The spinless Salpeter equation for two quarks of mass 1.6 GeV in a Song–Lin-type potential

In the continuum in three dimensions (ħ = c = 1, r in GeV⁻¹), H = 2√(p² + 2.56) + V(r), with V = −0.6/√r + 0.5√r. Bound the lowest level E for ℓ = 0, 1 and 2. Gaps are relative to the kinetic energy, without the rest mass.

Bounds are rounded outwards (lower ones down, upper ones up). Gaps and other percentages come from the printed numbers.

Two local substitutes for the root give lower bounds. One is Herbst's inequality, which in the sector ℓ is |p| ≥ C/r with C = 2Γ(ℓ/2 + 1)²/Γ(ℓ/2 + ½)². It's applied after √(p² + 2.56) ≥ s|p| + 1.6√(1 − s²) for any s in [0, 1]. The other uses that the square root is operator monotone: for any φ(r), 2.56 + p² ≥ M = 2.56 + φ′ + (2ℓ + 2)φ/r − φ², so H ≥ V + 2√M if M ≥ 0. From above, the root lies below each tangent (2.56 + p² + μ²)/(2μ), which gives a Schrödinger operator, and Ritz's method can take it exactly in momentum space. All bounds are proved in interval arithmetic. Brackets show the gap to the best bound on the other side.

For ℓ = 0, where the kinetic energy is about 0.312 (uncertified):
- With C = 2/π and s = 0.4, V + 0.8C/r ≥ 0.4076, with its minimum at r ≈ 0.92, and the mass adds about 2.9328, so E ≥ 3.340 (112%).
- φ = 0.7 gives M = 1.4/r + 2.07 and E ≥ 3.588 (33%), tightest at r ≈ 1.5.
- φ = 0.2 + 1.048r/(2 + r) gives M = 0.4/r + 2.52 + 3.144/(2 + r) − 0.4192r/(2 + r) − 1.048r/(2 + r)² − 1.098304r²/(2 + r)² and E ≥ 3.6829 (2.3%), tightest at r ≈ 0.43 and 2.2.
- The best φ solves a Klein–Gordon problem: a validated node count shows 2.56 + p² ≥ max(3.6884 − V, 0)²/4, so E ≥ 3.6884 (0.51%).
- The nonrelativistic tangent μ = 1.6 adds 3.2 to the level of p²/1.6 + V, at most 0.51563, so E ≤ 3.7157 (8.8%).
- The tangent μ = 1.75 adds about 3.21286 to the level of p²/1.75 + V, at most 0.48972, so E ≤ 3.7026 (4.6%).
- The radial function e^(−0.77r) has ⟨V⟩ = 489√154 √π/61600 ≈ 0.17461 and ⟨p²⟩ = 0.5929, so Jensen's inequality would put its kinetic term below 3.55129. Its momentum density, ∝ p²/(p² + 0.5929)⁴, gives about 3.52452, so E ≤ 3.6992 (3.5%).
- Polynomials of 4, 6 and 8 terms times e^(−1.5r) give E ≤ 3.690008, 3.689999 and 3.689999 (3.0 s).
So 3.6884 ≤ E ≤ 3.689999, a gap of 0.51%. The last Ritz step gained under 0.1% of that.

For ℓ = 1, where the kinetic energy is about 0.329 (uncertified):
- With C = π/2 and s = 0.41, V + 0.82C/r ≥ 0.9224, with its minimum at r ≈ 2.2, and the mass adds about 2.9187, so E ≥ 3.841 (62%).
- φ = 0.7 gives M = 2.8/r + 2.07 and E ≥ 3.981 (20%), tightest at r ≈ 2.7.
- φ = 1.55 − 6.647/(5 + r) gives M = 6.2/r + 0.1575 − 26.588/(r(5 + r)) + 20.6057/(5 + r) − 37.535609/(5 + r)² and E ≥ 4.0436 (0.49%), tightest at r ≈ 1.9 and 4.3.
- The best φ gives E ≥ 4.04470 (0.15%).
- The nonrelativistic tangent μ = 1.6 adds 3.2 to the level of p²/1.6 + V, at most 0.868048, so E ≤ 4.06805 (7.1%).
- The tangent μ = 1.76 adds about 3.214545 to the level of p²/1.76 + V, at most 0.838457, so E ≤ 4.05301 (2.5%).
- The radial function r e^(−0.77r) has ⟨V⟩ = 663√154 √π/28160 ≈ 0.517865 and ⟨p²⟩ = 0.5929, so Jensen's inequality would put its kinetic term below 3.551282. Its momentum density, ∝ p⁴/(p² + 0.5929)⁶, gives about 3.536377, so E ≤ 4.05425 (2.9%).
- Polynomials of 4, 6 and 8 terms times r e^(−1.5r) give E ≤ 4.0454184, 4.0451965 and 4.0451964 (3.2 s).
So 4.04470 ≤ E ≤ 4.0451964, a gap of 0.15%. The last Ritz step gained under 0.1% of that.

For ℓ = 2, where the kinetic energy is about 0.355 (uncertified):
- With C = 8/π and s = 0.43, V + 0.86C/r ≥ 1.2404, with its minimum at r ≈ 3.5, and the mass adds about 2.8891, so E ≥ 4.129 (43%).
- φ = 0.8 gives M = 4.8/r + 1.92 and E ≥ 4.232 (14%), tightest at r ≈ 4.2.
- φ = 1.156 − 0.93e^(−0.2r) gives M = 6.936/r + 1.223664 − 5.58e^(−0.2r)/r + 2.33616e^(−0.2r) − 0.8649e^(−0.4r) and E ≥ 4.2804 (0.41%), tightest at r ≈ 2.6 and 5.2.
- The best φ gives E ≥ 4.28157 (0.079%).
- The nonrelativistic tangent μ = 1.6 adds 3.2 to the level of p²/1.6 + V, at most 1.105610, so E ≤ 4.30561 (6.8%).
- The tangent μ = 1.78 adds about 3.218202 to the level of p²/1.78 + V, at most 1.069870, so E ≤ 4.28808 (1.8%).
- The radial function r² e^(−0.79r) has ⟨V⟩ ≈ 0.732257 and ⟨p²⟩ = 0.6241, so Jensen's inequality would put its kinetic term below 3.568810. Its momentum density, ∝ p⁶/(p² + 0.6241)⁸, gives about 3.557725, so E ≤ 4.28999 (2.4%).
- Polynomials of 4, 6 and 8 terms times r² e^(−1.5r) give E ≤ 4.2826139, 4.2818499 and 4.2818496 (3.3 s).
So 4.28157 ≤ E ≤ 4.2818496, a gap of 0.079%. The last Ritz step gained 0.11% of that.

The step from ℓ = 0 to ℓ = 1 is therefore between 0.3547 and 0.3568 GeV.